A ground-state bootstrap for the J₁–J₂ XX chain

Each site n ∈ ℤ has a spin ½, with Pauli matrices Xₙ, Yₙ, Zₙ, and

H = Σₙ [XₙXₙ₊₁ + YₙYₙ₊₁ + 0.5 (XₙXₙ₊₂ + YₙYₙ₊₂)].

Without a trial state, bound ⟨YₙYₙ₊₁⟩ and the energy per site, e, in every translation-invariant ground state.

Bounds are rounded outwards (lower ones down, upper ones up). Widths and percentages come from the printed bounds.

A ground state is stationary and no local operator A can lower its energy, so ⟨[H, A]⟩ = 0 and ⟨A†[H, A]⟩ ≥ 0. Here

[H, Xₙ] = 2i(−Yₙ₋₁Zₙ − ZₙYₙ₊₁ − 0.5Yₙ₋₂Zₙ − 0.5ZₙYₙ₊₂),
[H, Yₙ] = 2i(Xₙ₋₁Zₙ + ZₙXₙ₊₁ + 0.5Xₙ₋₂Zₙ + 0.5ZₙXₙ₊₂),
[H, Zₙ] = 2i(−Xₙ₋₁Yₙ + Yₙ₋₁Xₙ + XₙYₙ₊₁ − YₙXₙ₊₁ − 0.5Xₙ₋₂Yₙ + 0.5Yₙ₋₂Xₙ + 0.5XₙYₙ₊₂ − 0.5YₙXₙ₊₂).

A semidefinite program over locally translation-invariant density matrices on four spins gives only ⟨YₙYₙ₊₁⟩ ≥ −1. Each line adds one equation, or the real part of one inequality, rescaled and with its strings translated to the origin. It was picked for its gain and brevity, from up to 12 violated ones tried at that step. Its value at the previous optimum and the program's new bound follow. Any last steps that gained almost nothing are left out.
- A = Y₁ + iX₁Z₂: ⟨2X₁X₂ + X₁X₃ + Y₁Y₃⟩ ≤ 0 (was 1.00), and now ⟨YₙYₙ₊₁⟩ ≥ −0.895.
- A = 2Y₁ + 2iX₁Z₂ − iZ₁X₂: ⟨20X₁X₂ − 2Y₁Y₂ + 4Z₁Z₂ + 13X₁X₃ + 2Y₁Y₃ + 2X₁X₄ − 4Y₁Y₄⟩ ≤ −4 (was −3.62), and now ⟨YₙYₙ₊₁⟩ ≥ −0.891.

Starting afresh from ⟨YₙYₙ₊₁⟩ ≤ 1:
- A = 3X₁ + iZ₁Y₂: ⟨2X₁X₂ + 23Y₁Y₂ + 2X₁X₃ + 16Y₁Y₃ + 3Y₁Y₄⟩ ≤ −6 (was 42.00), and now ⟨YₙYₙ₊₁⟩ ≤ 0.242.
- A = 2X₁X₂ + Y₁Y₂ + Z₁Z₂: ⟨X₁X₂ + 3Y₁Y₂ + Y₁Y₃ − X₁X₄ − 2Y₁Y₄⟩ ≤ 0 (was 1.55), and now ⟨YₙYₙ₊₁⟩ ≤ 0.228.
- A = 2X₁ − iY₁Z₂ + iZ₁Y₂: ⟨X₁X₂ − 7Y₁Y₂ − Z₁Z₂ − 5Y₁Y₃ + X₁X₄ − Y₁Y₄⟩ ≥ 2 (was 1.54), and now ⟨YₙYₙ₊₁⟩ ≤ 0.215.
- A = 2X₁X₂ + Y₁Y₂ + 2Z₁Z₂: ⟨3X₁X₂ + 4Y₁Y₂ + X₁X₃ − 2X₁X₄ − 4Y₁Y₄⟩ ≤ 0 (was 0.24), and now ⟨YₙYₙ₊₁⟩ ≤ 0.212.

Starting afresh from e ≤ 2.001:
- A = Z₁ − Z₂ + 2iY₁X₂: ⟨8X₁X₂ + 8Y₁Y₂ − 4Z₁Z₂ + 5X₁X₃ + 5Y₁Y₃ + X₁X₄ + Y₁Y₄⟩ ≤ −4 (was 20.00), and now e ≤ 0.001.
- A = X₁ − 2iY₁Z₂ + 2iZ₁Y₂: ⟨4X₁X₂ + 20Y₁Y₂ + 8Z₁Z₂ + 13Y₁Y₃ − 8X₁X₄ + 2Y₁Y₄⟩ ≤ −4 (was 8.00), and now e ≤ −0.092.
- A = Y₁ + iX₁Z₂ − iZ₁X₂: ⟨7X₁X₂ + 2Z₁Z₂ + 5X₁X₃ + X₁X₄ − 2Y₁Y₄⟩ ≤ −2 (was 4.25), and now e ≤ −0.317.

The state may be averaged over complex conjugation and over the Pauli strings that commute with H, which settles many equations. With the remaining ones that fit the window (for single strings A within it), and the inequalities of all A on k adjacent spins, the bounds are as follows. Widths are those of e, relative to the estimate |e| ≈ 0.99999 from the trial state below.

spins | k | equations | ⟨YₙYₙ₊₁⟩ | e | width / |e| | time
3 | 1 | 0 | −1 to 0.251 | −1.001 to 0.001 | 100% | 0.06 s
4 | 2 | 0 | −0.865 to 0.178 | −1.001 to −0.453 | 55% | 0.09 s
5 | 3 | 6 | −0.621 to −0.039 | −1.001 to −0.670 | 33% | 0.3 s
6 | 4 | 18 | −0.601 to −0.185 | −1.001 to −0.817 | 18% | 7 s

A matrix-product state of bond dimension 2 has ⟨YₙYₙ₊₁⟩ = −0.5000 and proves e ≤ −0.99999. On six spins:

conditions | ⟨YₙYₙ₊₁⟩
equations only | −0.712 to 0.937
equations, k = 1 | −0.712 to 0.243
equations, k = 2 | −0.641 to 0.114
equations, k = 3 | −0.607 to −0.058
equations, k = 4 | −0.601 to −0.185
e ≤ −0.99999 only | −0.603 to −0.333
equations, k = 4, e ≤ −0.99999 | −0.601 to −0.333

The interval from commutators, of width 0.416, is 1.5 times wider than the one from the trial energy, of width 0.270. Without a trial state, the best bounds are −0.601 ≤ ⟨YₙYₙ₊₁⟩ ≤ −0.185 and −1.001 ≤ e ≤ −0.817. They come from the first table's row for six spins. The programs' certificates are not printed.